Stacking of close-packed layers, with J₁, J₂, J₃ and K

An infinite stack of close-packed layers has each layer in position A, B or C, unlike the one below. Let σᵢ = +1 if the step to layer i is A→B, B→C or C→A, and −1 otherwise. The energy is the sum over i of w = −J₁σᵢ₋₁σᵢ − J₂σᵢ₋₂σᵢ − J₃σᵢ₋₃σᵢ − Kσᵢ₋₅σᵢ₋₄σᵢ₋₁σᵢ. Bound the least energy per layer, E₀, over all sequences, for (J₁, J₂, J₃, K) = (−3, −4, −1, −2) and (3, 5, 3, −5).

Call a layer h if its two neighbours have the same position, and c otherwise. Then σ changes sign exactly at the h layers, so the letters fix every term. A sequence is a walk v → v′ on 16 states, the last four symbols, and w(x) is the cost of appending x. For any function u, u(v′) − u(v) telescopes, so E₀ ≥ min [w + u(v′) − u(v)] over all steps. Any cycle's mean cost is an upper bound, and the best u reaches the minimum mean cycle.

For (−3, −4, −1, −2), no step is cheaper than appending h to cccc, so E₀ ≥ −3 − 4 − 1 − 2 = −10. Howard's policy iteration chooses one step p from each state, at first the cheapest. It keeps the best cycle, reroutes the states that miss it, and solves u(v) = w − (cycle mean) + u(v′) along p. The next round takes the steps of least w + u(v′). The table gives each round's p, after rerouting, and its u.

v | w(c) | w(h) | p₁ | u₁ | p₂ | u₂ | p₃ | u₃
cccc | 10 | −10 | h | −12 | h | −2 | h | −2
ccch | 0 | 0 | c | −4 | c | 4 | c | 4
cchc | 8 | −8 | h | −6 | h | 0 | h | 0
cchh | 2 | −2 | h | −6 | h | 8 | c | 4
chcc | 10 | −10 | h | −16 | h | −6 | h | −6
chch | 0 | 0 | c | 0 | h | 4 | h | 4
chhc | 8 | −8 | h | −10 | h | −2 | h | −2
chhh | 2 | −2 | h | −6 | h | 6 | h | 6
hccc | 6 | −6 | h | −8 | h | 2 | h | 2
hcch | −4 | 4 | c | −8 | c | 0 | c | 0
hchc | 4 | −4 | h | −2 | c | 2 | c | 2
hchh | −2 | 2 | c | −10 | c | 0 | c | 0
hhcc | 6 | −6 | h | −12 | h | −2 | h | −2
hhch | −4 | 4 | c | −4 | c | 2 | c | 2
hhhc | 4 | −4 | h | −6 | h | 2 | h | 2
hhhh | −2 | 2 | c | −6 | c | 4 | c | 4

Gaps are relative to the full range of the energy per layer, from the minimum to the maximum mean cycle, 14.
Round 1: repeating (ch) = 4H gives E₀ ≤ −2. A worst step, chch → hchh, gives E₀ ≥ −10, a gap of 57%.
Round 2: repeating (hhchcchc) = 8H gives E₀ ≤ −4. The worst step, cchh → chhc, gives E₀ ≥ 2 − 2 − 8 = −8, a gap of 29%.
Round 3: repeating (hhchcchc) = 8H gives E₀ ≤ −4. Take u = u₃. Then no excess Δ = w + u(v′) − u(v) + 4 is negative:

v | u | Δ(c) | Δ(h)
cccc | −2 | 14 | 0
ccch | 4 | 0 | 4
cchc | 0 | 6 | 0
cchh | 4 | 0 | 4
chcc | −6 | 22 | 0
chch | 4 | 2 | 0
chhc | −2 | 12 | 0
chhh | 6 | 2 | 0
hccc | 2 | 6 | 0
hcch | 0 | 0 | 12
hchc | 2 | 0 | 2
hchh | 0 | 0 | 12
hhcc | −2 | 14 | 0
hhch | 2 | 0 | 6
hhhc | 2 | 4 | 0
hhhh | 4 | 0 | 6

Δ vanishes along hhch → hchc → chcc → hcch → cchc → chch → hchh → chhc → hhch, which repeats (cchchhch), the polytype 8H with layers ABCACBCB, so E₀ = (J₂ + 2K)/2 = −4. No other cycle ties. A cheapest fault, …(cchchhch) chhch (cchchhch)…, pays 2 on hchc → chch. Now vary J₃ alone. As E₀ is concave, certificates at the crossings and limits (not shown) prove the whole table.

a ground state | E₀ | range
(cch) = 6H | J₃ − 1 | J₃ ≤ −5
(cchch) = 15R | (3J₃ − 15)/5 | −5 ≤ J₃ ≤ −5/3
(cchchhch) = 8H | −4 | −5/3 ≤ J₃ ≤ −1/3
(chchh) = 10H | (−21 − 3J₃)/5 | −1/3 ≤ J₃ ≤ 3
(chh) = 9R | −3 − J₃ | J₃ ≥ 3

For (3, 5, 3, −5), no step is cheaper than appending c to hccc, so E₀ ≥ −3 − 5 − 3 − 5 = −16.

v | w(c) | w(h) | p₁ | u₁ | p₂ | u₂
cccc | −6 | 6 | c | 0 | h | 0
ccch | 10 | −10 | h | −24 | h | −27/2
cchc | 0 | 0 | c | −4 | h | −3
cchh | 4 | −4 | h | −20 | h | −11
chcc | −6 | 6 | c | −10 | c | −7
chch | 10 | −10 | h | −18 | h | −21/2
chhc | 0 | 0 | c | −14 | c | −19/2
chhh | 4 | −4 | h | −22 | h | −29/2
hccc | −16 | 16 | c | −10 | c | −17/2
hcch | 0 | 0 | c | 2 | h | −7/2
hchc | −10 | 10 | c | −14 | c | −19/2
hchh | −6 | 6 | c | −14 | c | −8
hhcc | −16 | 16 | c | −20 | c | −17
hhch | 0 | 0 | c | −8 | c | −2
hhhc | −10 | 10 | c | −24 | c | −39/2
hhhh | −6 | 6 | c | −24 | c | −18

Gaps are relative to the full range, 35/2.
Round 1: repeating (c) = 3C gives E₀ ≤ −6. The worst step, hcch → cchh, gives E₀ ≥ −20 − 2 = −22, a gap of 91%.
Round 2: repeating (hhhhcccc) = 24R gives E₀ ≤ −15/2. Take u = u₂. Then no excess Δ = w + u(v′) − u(v) + 15/2 is negative:

v | u | Δ(c) | Δ(h)
cccc | 0 | 3/2 | 0
ccch | −27/2 | 28 | 0
cchc | −3 | 7/2 | 0
cchh | −11 | 13 | 0
chcc | −7 | 0 | 17
chch | −21/2 | 37/2 | 0
chhc | −19/2 | 0 | 15
chhh | −29/2 | 13/2 | 0
hccc | −17/2 | 0 | 37/2
hcch | −7/2 | 8 | 0
hchc | −19/2 | 0 | 33/2
hchh | −8 | 0 | 7
hhcc | −17 | 0 | 37
hhch | −2 | 0 | 3/2
hhhc | −39/2 | 0 | 35
hhhh | −18 | 0 | 27/2

Δ vanishes along hhhh → hhhc → hhcc → hccc → cccc → ccch → cchh → chhh → hhhh, which repeats (cccchhhh), the polytype 24R with layers ABCABCBCBCABCACACABCABAB, so E₀ = (2K − J₂)/2 = −15/2. No other cycle ties. A cheapest fault, …(cccchhhh) ccccchhhh (cccchhhh)…, pays 3/2 on cccc → cccc. Now vary J₂ alone.

a ground state | E₀ | range
(ch) = 4H | 5 + J₂ | J₂ ≤ −23
(chchh) = 10H | (3J₂ − 21)/5 | −23 ≤ J₂ ≤ −8
(cchchhch) = 8H | (J₂ − 10)/2 | −8 ≤ J₂ ≤ 0
(cccchhhh) = 24R | (−10 − J₂)/2 | 0 ≤ J₂ ≤ 8
(c) = 3C | −1 − J₂ | J₂ ≥ 8